Metropolis dynamics of the ferromagnetic Ising chain in a field

Each site of an infinite chain has a spin + or −. A configuration's weight has a factor 3 for each pair of equal neighbours and 2 for each + spin. Each site flips at the rate min(1, new weight/old weight). Bound the generator's gap Δ in equilibrium.

All bounds are rounded outwards (lower ones down, upper ones up), and the certificate's g − Σa is rounded down. The percentage width comes from the printed bounds.

Minus the generator is H = Σhᵢ, where hᵢ flips site i (the dot), and is a projector times the sum g of its two rates:
context | + → − | − → + | g
+·+ | 1/18 | 1 | 19/18
+·− −·+ | 1/2 | 1 | 3/2
−·− | 1 | 2/9 | 11/9

Path coupling gives Δ ≥ κ if a one-site difference between two copies always heals faster, by κ, than it spreads. It spreads to a neighbour at the difference of that neighbour's two flip rates. The worst contexts, one for each net rate:
context | healing rate | spreading rates at offsets −1,1 | net
−+·−− | 3/2 | 1/2, 7/9 | 2/9
++·++ | 19/18 | 4/9, 4/9 | 1/6
++·+− | 19/18 | 4/9, 1/2 | 1/9
−+·+− | 19/18 | 1/2, 1/2 | 1/18
−−·−− | 11/9 | 7/9, 7/9 | −1/3
So it fails.

On 2 free sites (in parentheses) between fixed ones, the nonzero blocks of H are
+(++,+−,−+,−−)+: [[2,−1,−1,0], [−18,27,0,−9], [−18,0,27,−9], [0,−18,−18,36]]/18, characteristic polynomial x(2x − 3)(18x² − 65x + 41), eigenvalues 0, (65 − √1273)/36, 3/2, (65 + √1273)/36
+(++,+−,−+,−−)− (and 1 more with this spectrum): [[10,−9,−1,0], [−18,27,0,−9], [−18,0,36,−18], [0,−18,−4,22]]/18, characteristic polynomial x(324x³ − 1710x² + 2794x − 1365), eigenvalues 0, 0.899, 1.86, 2.52
−(++,+−,−+,−−)−: [[18,−9,−9,0], [−18,36,0,−18], [−18,0,36,−18], [0,−4,−4,8]]/18, characteristic polynomial x(x − 2)(9x² − 31x + 17), eigenvalues 0, (31 − √349)/18, 2, (31 + √349)/18

On 3 free sites, the nonzero blocks of H are
+(+++,++−,+−+,+−−,−++,−+−,−−+,−−−)+: [[3,−1,−1,0,−1,0,0,0], [−18,28,0,−9,0,−1,0,0], [−18,0,36,−9,0,0,−9,0], [0,−18,−18,45,0,0,0,−9], [−18,0,0,0,28,−1,−9,0], [0,−18,0,0,−18,54,0,−18], [0,0,−18,0,−18,0,45,−9], [0,0,0,−18,0,−4,−18,40]]/18, eigenvalues 0, 0.687, (73 − √937)/36, 1.67, 2.05, …
+(+++,++−,+−+,+−−,−++,−+−,−−+,−−−)− (and 1 more with this spectrum): [[11,−9,−1,0,−1,0,0,0], [−18,28,0,−9,0,−1,0,0], [−18,0,45,−18,0,0,−9,0], [0,−18,−4,31,0,0,0,−9], [−18,0,0,0,36,−9,−9,0], [0,−18,0,0,−18,54,0,−18], [0,0,−18,0,−18,0,54,−18], [0,0,0,−18,0,−4,−4,26]]/18, eigenvalues 0, 0.670, 1.31, 1.83, 2.03, …
−(+++,++−,+−+,+−−,−++,−+−,−−+,−−−)−: [[19,−9,−1,0,−9,0,0,0], [−18,36,0,−9,0,−9,0,0], [−18,0,54,−18,0,0,−18,0], [0,−18,−4,40,0,0,0,−18], [−18,0,0,0,36,−9,−9,0], [0,−18,0,0,−18,54,0,−18], [0,0,−4,0,−18,0,40,−18], [0,0,0,−4,0,−4,−4,12]]/18, eigenvalues 0, 0.518, (38 − √166)/18, 1.89, 2.20, …

A short certificate, checked exactly, is M = {h₁,h₂} + ΣᵢΣ_P aᵢ(P) g(P) Pᵢ ≥ 0, where h = Σg(P) P, with one projector P for each context:
context | g | a₁, a₂ | g − Σa
+·+ | 19/18 | 0.4, 0.4 | 0.255
+·− | 3/2 | 0.32, 0.93 | 0.25
−·+ | 3/2 | 0.9, 0.35 | 0.25
−·− | 11/9 | 0.5, 0.47 | 0.252
The anticommutators have total weight 1 at distance 1, as in H², and farther terms commute and have products ≥ 0. So the translates of M add up to at most H² − 0.25H, and Δ ≥ 0.25.

The transfer matrix on +, − is [[6,1], [2,3]]. From x² − 9x + 16 = 0 its top eigenvalue is (9 + √17)/2, with left vector (1, 0.2808) and right (1, 0.5616). Unrounded, these give P(++) = 0.790, P(+−) = 0.074, P(−+) = 0.074, P(−−) = 0.062.

Upper bounds. A test function Σₓe^(ikx)uₓ gives Δ ≤ f/S, its Dirichlet form over its variance, per site. Below, [w] is 1 where the string w occurs and 0 elsewhere. For u = spin at k = 0, f sums probability × rate × |change|² over one direction of each move that contributes: +(−→+) 0.07393 × 1 × 4; −(−→+)+ 0.03380 × 1 × 4; −(−→+)− 0.02847 × 2/9 × 4. S is the Fourier sum of the covariances at all distances, and both come from unrounded values. The best few distinct bounds from each length of string, with k the best multiple of π/2 or π/3 for each u:
u | mean | covariance at distance 0, 1, … | k | S | f | Δ ≤
spin | 0.728 | 0.471, 0.175, 0.0650 | 0 | 1.027 | 0.4562 | 0.445
[++] | 0.790 | 0.166, 0.0984, 0.0366 | 0 | 0.4791 | 0.2281 | 0.477
[−−] | 0.0623 | 0.0584, 0.0246, 0.00914 | 0 | 0.1367 | 0.09291 | 0.680
[+++] | 0.722 | 0.201, 0.139, 0.0823 | 0 | 0.740 | 0.389 | 0.526
[−−−] | 0.0285 | 0.0277, 0.0122, 0.00514 | 0 | 0.0684 | 0.0572 | 0.837
[++++] | 0.660 | 0.224, 0.168, 0.116, 0.0688 | 0 | 1.01 | 0.577 | 0.572
Optimizing u on 2, 3, 4, 7, 9 sites (2, 4, 8, 64, 256 parameters, 0.7 s) gives Δ ≤ 0.4416, 0.4362, 0.43478, 0.43424, 0.43423 at k = 0.

Lower bounds. Let εₘ be the least nonzero level of m consecutive terms with the worst fixed boundary. Terms more than 1 apart commute, so their products are ≥ 0, and ‖h‖ ≤ 3/2. Squaring the block and adding its translates, as Knabe did, then gives Δ ≥ (mεₘ − 3/2)/(m − 1). Gosset and Mozgunov's weights j(m + 1 − j) on the terms give (75/77)(ε₈ − 1/10) at m = 8. More flexibly, a semidefinite program makes Σᵢⱼhᵢhⱼ/(m − |i − j|) − γΣhᵢ/m + Y⊗1 − 1⊗Y ≥ 0 on the block, where Y acts on the excited states of m − 1 terms, within each class of strings that they connect. Over all translates Y cancels and only distant products are missing, so H² ≥ γH and Δ ≥ γ.
m | largest matrix | εₘ ≥ | that boundary | Knabe | Gosset–Mozgunov | unknowns in Y | γ | seconds
2 | 4 | 0.6843 | −…− | none | none | 4 | 0.260 | 0.02
3 | 8 | 0.5179 | −…− | 0.0268 | 0.0943 | 24 | 0.369 | 0.03
4 | 16 | 0.4614 | −…− | 0.1152 | 0.192 | 112 | 0.415 | 0.04
5 | 32 | 0.4421 | −…− | 0.177 | 0.249 | 480 | 0.4286 | 0.1
6 | 64 | 0.4361 | −…− | 0.223 | 0.285 | 1984 | 0.4326 | 2
7 | 128 | 0.4346 | −…− | 0.257 | 0.3096 | 8064 | 0.43378 | 80
8 | 256 | 0.4344 | −…− | 0.282 | 0.325 | – | not run | 0.2

What mattered at m = 6. Each version of that inequality is limited by a worst block state (uncertified), whose products at distance 0, 1, … add up to about the best γ, in units of its energy. With Y = 0 it has 6, 18, 26, 26, 18, 6% of its energy on successive terms, whereas Y forces equal shares.
version | % of its energy in the leading contexts | products by distance | γ
Y = 0 | +·−: 33, −·+: 33, −·−: 18, +·+: 16 | 1.378, −1.149, 0.022, 0.005, 0.001, 0.0001 | 0.257
no products beyond distance 1 | −·−: 36, +·−: 27, −·+: 27, +·+: 10 | 1.359, −1.078 | 0.280
full | +·+: 42, +·−: 26, −·+: 26, −·−: 6 | 1.297, −0.882, 0.013, 0.003, 0.001, 0.001 | 0.4326

So 0.43378 ≤ Δ ≤ 0.43423, a width of 0.10% of the upper bound.